Ground-state energy of soft matter in 3 dimensions with the double-Gaussian potential exp(−1.5r²) − 0.5 exp(−3r²)

Identical classical particles lie in 3 dimensions at mean density 1, with the pair energy v(r) = exp(−1.5r²) − 0.5 exp(−3r²). They may coincide. Bound e₀, the infimum of the energy per particle e over all periodic configurations, with any cell and any number of particles in it.

Bounds are rounded outwards (lower ones down, upper ones up). Unless stated otherwise, gaps come from the printed bounds.

Poisson summation gives, for any smooth and rapidly falling radial h,
e = [ĥ(0) − h(0)]/2 + ½ Σ n (v − h)(r) + ½ Σ m ĥ(k),
where n is the mean number of partners at distance r, m ≥ 0 is the Bragg intensity at |k| > 0 (1 for each reciprocal vector of a lattice), and transforms use exp(−2πik·x). The first term is Cohn and Kumar's bound if h ≤ v and ĥ ≥ 0. Numerically v̂(0) = 2.4952, and v̂ dips to −0.024 at k = 0.86, so h = v isn't allowed. The bcc crystal has its first Bragg shell at 1.122, and putting that at the dip would take (1.122/0.86)³ = 2.2 particles per site.

The best trial crystal from a wider scan, and four of its rivals, with each pair on a site costing v(0) = 0.5. Both v and e use the unrounded r, and e covers all shells, with the tail bounded.
crystal | per site | first three r (n) on other sites | v(r) | e, at most
bcc | 2 | 1.375 (16), 1.587 (12), 2.245 (24) | 0.0570, 0.0226, 0.000521 | 0.8486
fcc | 2 | 1.414 (24), 2 (12), 2.449 (48) | 0.0485, 0.00248, 0.000123 | 0.8505
ideal hcp | 2 | 1.414 (24), 2 (12), 2.309 (4) | 0.0485, 0.00248, 0.000335 | 0.8506
bcc | 3 | 1.574 (24), 1.817 (18), 2.57 (36) | 0.0241, 0.00704, 4.99×10⁻⁵ | 0.8531
fcc | 3 | 1.619 (36), 2.289 (18), 2.804 (72) | 0.0194, 0.000385, 7.55×10⁻⁶ | 0.8535
Thick alternating slabs of two crystals do better: bcc with 3 per site (volume 0.94 per particle, e ≤ 0.91365) and bcc with 2 per site (volume 1.04 per particle, e ≤ 0.80236). The lever rule gives them 2/5 and 3/5 of the particles, so e₀ ≤ 0.8469.

A certificate of degree 3. With x = 0.5πr² and y = πk²/0.5, the transform takes x, x², x³ times e⁻ˣ to 1.5 − y, 3.75 − 5y + y², 13.125 − 26.25y + 10.5y² − y³ times 0.5^(−3/2) e⁻ʸ. So
h = (0.4997 + 0.1366x + 0.04603x² − 0.00937x³) e⁻ˣ has
ĥ = 0.5^(−3/2) (0.75423125 − 0.1207875y − 0.052355y² + 0.00937y³) e⁻ʸ.
Interval arithmetic proves h ≤ v and ĥ ≥ 0. It's nearly tight at r = 0 (v = 0.5000, h = 0.4997), r = 1.57 (v = 0.02448, h = 0.02446) and k = 0.86 (ĥ = 7.1×10⁻⁵). With ĥ(0) = 2.1333 it gives e₀ ≥ 0.816.

Higher degrees, verified in the same way, with the best of five widths. Gaps are relative to the correlation energy, 0.4007, by which the upper bound undercuts the 1.2476 of uncorrelated particles. The shells (uncertified) are the first with a weight over 0.001 in the relaxed optimum, the cheapest n, m ≥ 0 that obey Poisson's formula to that degree. No configuration need have them.
degree | x/πr² | r (n) | k (m) | lower bound | gap | seconds (for that width)
3 | 0.5 | 0 (1.48), 1.571 (36.6) | 0.858 (14.9) | 0.8179 | 7.2% | 0.02
7 | 0.5 | 0 (1.5), 1.553 (33.9), 2.612 (86) | 0.843 (13.6), 1.42 (35.4) | 0.8261 | 5.2% | 0.05
15 | 0.5 | 0 (1.51), 1.551 (33.6), 2.545 (63.6) | 0.841 (13.4), 1.379 (25.4) | 0.8270 | 5.0% | 0.08
27 | 0.8 | 0 (1.51), 1.551 (33.6), 2.542 (62.4) | 0.841 (13.4), 1.377 (24.9) | 0.8270 | 5.0% | 0.1
41 | 1.2 | 0 (1.51), 1.551 (33.6), 2.542 (62.3) | 0.841 (13.4), 1.377 (24.9) | 0.8270 | 5.0% | 0.2
So 0.8270 ≤ e₀ ≤ 0.8469.

The gap, from unrounded values, shell by shell in the best trial state (within a slab, m is multiplied by its density):
crystal, per site | shell | n or m | share of gap
bcc, 3 | r = 0 | 2 | under 0.1%
bcc, 3 | r = 1.542 | 24 | 0.1%
bcc, 3 | k = 0.794 | 12.8 | 15.0%
bcc, 3 | k = 1.124 | 6.38 | 9.1%
bcc, 2 | r = 0 | 1 | under 0.1%
bcc, 2 | r = 1.393 | 16 | 33.5%
bcc, 2 | k = 0.879 | 11.5 | 7.4%
bcc, 2 | k = 1.244 | 5.77 | 2.5%
The density difference between the slabs, which is intensity near k = 0, supplies 13.3%. Farther shells supply 19.1%.

The last h also proves e₀ ≥ 1.077ρ − 0.25 at every density ρ. If no two particles are closer than r₀, h ≤ v is only needed beyond it, and degree 41 gives e ≥ 0.8312 for r₀ = 0.1, e ≥ 0.8431 for r₀ = 0.2 and e ≥ 0.8608 for r₀ = 0.3. So no configuration that keeps all particles 0.3 apart can reach e₀.